A waveguide of width 3 with three bulges

x | 0 | 3 | 7 | 11 | 15 | 16 | 18 | 20
ceiling | 3 | 3 | 3 | 6 | 7 | 4 | 7 | 5
floor | 0 | −2 | −1 | 0 | 1 | 1 | 2 | 2

Two hard walls run straight between these heights, and level beyond them. Bound the eigenvalues λₙ of −∇² below the continuum.

Bounds are rounded outwards (lower ones down, upper ones up), and all levels with the potential V are rounded down. Gaps and percentages come from the printed numbers.

The continuum's edge is π²/9 = 1.096623. A cross-section of width w costs at least V = π²/w², so the lowest level of −f″ + Vf is a lower bound. Trial states f(x) times the local transverse ground state instead see W = V + (π²(a² + ab + b²)/3 + (a − b)²/4)/w², where a and b are the floor's and ceiling's slopes. So every level of −f″ + Wf is an upper bound (Born–Huang).

x | w | a, b | Ww²
0 to 3 | 3 to 5 | −2/3, 0 | 31π²/27 + 1/9 = 11.44
3 to 7 | 5 to 4 | 1/4, 0 | 49π²/48 + 1/64 = 10.09
7 to 11 | 4 to 6 | 1/4, 3/4 | 61π²/48 + 1/16 = 12.61
11 to 15 | 6 | 1/4, 1/4 | 17π²/16 = 10.49
15 to 16 | 6 to 3 | 0, −3 | 4π² + 9/4 = 41.73
16 to 18 | 3 to 5 | 1/2, 3/2 | 25π²/12 + 1/4 = 20.81
18 to 20 | 5 to 3 | 0, −1 | 4π²/3 + 1/4 = 13.41

At the energy edge − κ², the solution that decays on the left starts with f′/f = κ. By Sturm, a level lies lower exactly if f has a node or ends with f′/f < −κ. In unit steps, integrate with each step's least V at κ = 0.87, and with its largest W at κ = 0.78. The integration carries unrounded values.

to x | w there | least V | f′/f | largest W | f′/f
1 | 11/3 | 0.734 | 0.689 | 1.271 | 0.866
2 | 13/3 | 0.526 | 0.524 | 0.851 | 0.671
3 | 5 | 0.395 | 0.382 | 0.609 | 0.479
4 | 19/4 | 0.395 | 0.317 | 0.447 | 0.294
5 | 9/2 | 0.437 | 0.315 | 0.498 | 0.235
6 | 17/4 | 0.487 | 0.350 | 0.559 | 0.247
7 | 4 | 0.546 | 0.410 | 0.631 | 0.310
8 | 9/2 | 0.487 | 0.396 | 0.788 | 0.455
9 | 5 | 0.395 | 0.324 | 0.622 | 0.406
10 | 11/2 | 0.326 | 0.234 | 0.504 | 0.301
11 | 6 | 0.274 | 0.135 | 0.417 | 0.174
12 | 6 | 0.274 | 0.060 | 0.291 | −0.031
13 | 6 | 0.274 | −0.007 | 0.291 | −0.251
14 | 6 | 0.274 | −0.075 | 0.291 | −0.631
15 | 6 | 0.274 | −0.153 | 0.291 | −2.600
16 | 3 | 0.274 | −0.261 | 4.636 | node
17 | 4 | 0.617 | −0.009 | 2.312 | –
18 | 5 | 0.395 | 0.045 | 1.301 | –
19 | 4 | 0.395 | 0.095 | 0.838 | –
20 | 3 | 0.617 | 0.321 | 1.490 | –

The first ends above −0.87 with no node, so no level is below 0.3397. The second has a node, so λ₁ ≤ 0.4883. These and finer steps give these levels, where with V only the first is a bound:

step | levels with V | with W
1 | 0.3512, 0.5058, 0.5888, 0.7396, 0.9079, 1.0839 | 0.4832, 0.6634, 0.8862
1/4 | 0.3716, 0.5462, 0.6401, 0.7909, 0.9523 | 0.4581, 0.6259, 0.8282, 1.0656
1/32 | 0.3778, 0.5578, 0.6584, 0.8110, 0.9668 | 0.4523, 0.6160, 0.8137, 1.0486, 1.095694

Cutting off a lead 1.5 widths down with a Robin wall of coefficient κ leaves a tail that costs at least its threshold minus κ². So λₙ is at least the smaller of that and the cut region's n-th level, which finite elements bound by Lehmann–Goerisch. The same functions, with tails that decay at the rate κ, give upper bounds. Binding is the edge minus the upper bound.

n | κ | lower | upper | binding/edge | gap/binding
1 | 0.8136 | 0.434424 | 0.434432 | 60.4% | 0.0012%
2 | 0.7073 | 0.596111 | 0.596115 | 45.6% | 0.00080%
3 | 0.5888 | 0.749804 | 0.749832 | 31.6% | 0.0081%
4 | 0.3814 | 0.950956 | 0.951040 | 13.3% | 0.058%
5 | 0.2884 | 1.01338 | 1.01340 | 7.59% | 0.024%

Neumann cuts at x = 0 and 20 leave level 6 at or above 1.200, so exactly five levels lie below the edge. Of the binding energies of the first five, in steps of 1/32, V gives 109%, 108%, 126%, 196% and 156%, and W gives 97%, 96%, 82%, 33% and 1%.